A renormalized lower bound for a spin-½ chain with XXZ, XX and X terms

Each site n ∈ ℤ has a spin ½, with Pauli matrices Xₙ, Yₙ, Zₙ, and

H = Σₙ [−XₙXₙ₊₁Zₙ₊₂ − 0.25 XₙXₙ₊₁ + 1.5 Xₙ].

Bound the ground-state energy per site, e, by consistent marginals that a matrix-product tensor compresses.

Bounds are rounded outwards (lower ones down, upper ones up). Gaps come from the printed numbers.

Take the matrix-product state with A(↑) = [[6, 1], [−1, 2]] and A(↓) = [[−4, 1], [−1, −3]]. On the entries 11, 12, 22 of a symmetric M, its transfer map M → ΣAMAᵀ is [[52, 4, 2], [−2, 22, −1], [2, 2, 13]], with leading eigenvalue 51.82. Contracting with the left and right fixed points [[0.954, 0.066], [0.066, 0.046]] and [[0.954, −0.066], [−0.066, 0.046]] (shown rounded) gives ⟨XₙXₙ₊₁Zₙ₊₂⟩ = 0.3256, ⟨XₙXₙ₊₁⟩ = 0.8712 and ⟨Xₙ⟩ = −0.9355, so e ≤ −1.9466. Bond dimension χ = 16 gives e ≤ −1.951046. The best product state found has −1.932840, which puts the correlation energy at about 0.018206. Gaps to −1.951046, in brackets below, are fractions of that.

Minimizing the energy over density matrices of a window whose left and right marginals agree gives e ≥ −1.990 on 3 sites (214%), −1.966 on 4 (82%), −1.9523 on 5 (6.9%), −1.95133 on 6 (1.6%) and −1.951143 on 7 (0.53%), the last in 3 s.

Beyond six sites, keep only ω = (1⊗W⊗1)ρ(1⊗W⊗1)ᵀ, of side 4χ², where W sends the inner spins to the product of their matrices: ↑↑ → [[35, 8], [−8, 3]], ↑↓ → [[−25, 3], [2, −7]], ↓↑ → [[−25, −2], [−3, −7]], ↓↓ → [[15, −7], [7, 8]], and so on. If R and L multiply in one more spin's matrix on the right and on the left, the next length's ω′ ⪰ 0 has tr_right ω′ = (1⊗R)ω(1⊗R)ᵀ and tr_left ω′ = (L⊗1)ω(L⊗1)ᵀ. The true state meets all these conditions whatever the tensor, so each entry below is a lower bound on e. A column ends when it stalls, closes the gap or grows costly.

sites | side of ρ | the tensor above | a χ = 3 tensor with energy −1.951040 | a χ = 4 tensor with energy −1.951043
8 | 256 | −1.95127 (1.2%), 0.4 s | −1.951057 (0.060%), 0.8 s | −1.951057 (0.060%), 4 s
12 | 4096 | −1.95127 (1.2%), 0.4 s | −1.951048 (0.011%), 2 s | −1.951047 (0.0055%), 15 s

Compression leaves a gap of 0.000001 at best in this table, 97 times smaller than the 0.000097 of seven full sites. A random χ = 2 tensor gives −1.95130 (1.4%) on 12 sites. Altogether −1.951047 ≤ e ≤ −1.951046. The lower bound comes from the table's entry for 12 sites and χ = 4, and the upper from the state with χ = 16, by separate certificates that are not printed.

uncertified mean | optimum on 12 sites, χ = 4 | a trial state of large χ
XₙXₙ₊₁Zₙ₊₂ | 0.3376 | 0.3376
XₙXₙ₊₁ | 0.8635 | 0.8635
Xₙ | −0.9317 | −0.9317